A nonomino in the magnetic field B = 2.5

■ · · ·
■ ■ ■ ■
■ ■ ■ ■

These unit squares have the origin at the picture's lower left corner. Bound the lowest eigenvalue λ₁ of the continuum (−i∇ − A)², with curl A = B and hard walls.

Bounds, including that on |A|, are rounded outwards (lower ones down, upper ones up). Percentages come from the printed bounds.

The flux is 2.5×9/2π = 3.58 quanta. Take A = B(−0.6y + 0.9, 0.4x − 0.8).

hull corner | A/B | squared
(0, 0) | (0.9, −0.8) | 1.45
(4, 0) | (0.9, 0.8) | 1.45
(4, 2) | (−0.3, 0.8) | 0.73
(1, 3) | (−0.9, −0.4) | 0.97
(0, 3) | (−0.9, −0.8) | 1.45

So |A| ≤ 1.21B, and by the triangle inequality no √λₙ moves faster than 1.21 per unit of B. If the bound so carried for level n exceeds Ritz value n − 1, Lehmann–Goerisch restores tight lower bounds below n. Each step thus spends at least one level. At B = 0, where Lehmann–Goerisch starts the chain from Liu's bound on a higher level, 3.0475 ≤ λ₁ ≤ 3.0476. Each row carries one bound to the next field, checks it against the Ritz value below it, and encloses λ₁ there.

at the old B | new B | carried bound | Ritz | λ₁
λ₃₃ ≥ 55.65 | 0.02 | (√55.65 − 0.0242)² ≥ 55.28 | λ₃₂ ≤ 54.40 | 3.047 to 3.048
λ₃₀ ≥ 50.28 | 0.04 | (√50.28 − 0.0242)² ≥ 49.93 | λ₂₉ ≤ 49.40 | 3.047 to 3.048
λ₂₆ ≥ 44.59 | 0.06 | (√44.59 − 0.0242)² ≥ 44.26 | λ₂₅ ≤ 43.35 | 3.047 to 3.048
λ₂₃ ≥ 41.35 | 0.08 | (√41.35 − 0.0242)² ≥ 41.03 | λ₂₂ ≤ 40.33 | 3.048 to 3.049
λ₂₁ ≥ 39.01 | 0.1 | (√39.01 − 0.0242)² ≥ 38.70 | λ₂₀ ≤ 37.63 | 3.048 to 3.049
λ₂₀ ≥ 37.35 | 0.24 | (√37.35 − 0.1694)² ≥ 35.30 | λ₁₉ ≤ 34.62 | 3.053 to 3.054
λ₁₉ ≥ 34.39 | 0.28 | (√34.39 − 0.0484)² ≥ 33.82 | λ₁₈ ≤ 32.89 | 3.055 to 3.056
λ₁₈ ≥ 32.61 | 0.32 | (√32.61 − 0.0484)² ≥ 32.05 | λ₁₇ ≤ 31.44 | 3.058 to 3.059
λ₁₇ ≥ 31.21 | 0.36 | (√31.21 − 0.0484)² ≥ 30.67 | λ₁₆ ≤ 30.36 | 3.060 to 3.061
λ₁₆ ≥ 30.12 | 0.58 | (√30.12 − 0.2662)² ≥ 27.26 | λ₁₅ ≤ 26.91 | 3.082 to 3.083
λ₁₅ ≥ 26.74 | 0.62 | (√26.74 − 0.0484)² ≥ 26.24 | λ₁₄ ≤ 25.86 | 3.087 to 3.088
λ₁₄ ≥ 25.75 | 0.72 | (√25.75 − 0.121)² ≥ 24.53 | λ₁₃ ≤ 24.11 | 3.101 to 3.102
λ₁₃ ≥ 23.99 | 0.76 | (√23.99 − 0.0484)² ≥ 23.51 | λ₁₂ ≤ 23.23 | 3.107 to 3.108
λ₁₁ ≥ 22.65 | 0.94 | (√22.65 − 0.2178)² ≥ 20.62 | λ₁₀ ≤ 20.40 | 3.138 to 3.139
λ₁₀ ≥ 20.36 | 1.24 | (√20.36 − 0.363)² ≥ 17.21 | λ₉ ≤ 16.98 | 3.205 to 3.206
λ₉ ≥ 16.96 | 1.28 | (√16.96 − 0.0484)² ≥ 16.56 | λ₈ ≤ 16.39 | 3.216 to 3.217
λ₈ ≥ 16.35 | 1.48 | (√16.35 − 0.242)² ≥ 14.45 | λ₇ ≤ 14.32 | 3.272 to 3.273
λ₇ ≥ 14.29 | 1.7 | (√14.29 − 0.2662)² ≥ 12.34 | λ₆ ≤ 12.24 | 3.343 to 3.344
λ₆ ≥ 12.18 | 1.76 | (√12.18 − 0.0726)² ≥ 11.67 | λ₅ ≤ 11.54 | 3.363 to 3.364
λ₅ ≥ 11.52 | 1.92 | (√11.52 − 0.1936)² ≥ 10.24 | λ₄ ≤ 10.15 | 3.422 to 3.423
λ₄ ≥ 10.07 | 2.32 | (√10.07 − 0.484)² ≥ 7.232 | λ₃ ≤ 7.203 | 3.590 to 3.591
λ₃ ≥ 7.152 | 2.5 | (√7.152 − 0.2178)² ≥ 6.034 | λ₂ ≤ 4.991 | 3.67555 to 3.67566

After 22 steps with 706 quintic functions (7.3 s), 3.67555 ≤ λ₁ ≤ 3.67566, a width of 0.018% of the magnetic shift, which is about 3.67566 − 3.0475 = 0.62816. Also 4.989 ≤ λ₂ ≤ 4.991. The Landau bound λ₁ ≥ B reaches 68% of λ₁, and the diamagnetic bound, which is the field-free 3.0475, reaches 83%. Uncertified, the field-free state has the position covariance C ≈ [0.544, −0.012; −0.012, 0.135], so its shift B² det C/tr C ≈ 0.675 in the best linear gauge is 1.07 times the true one.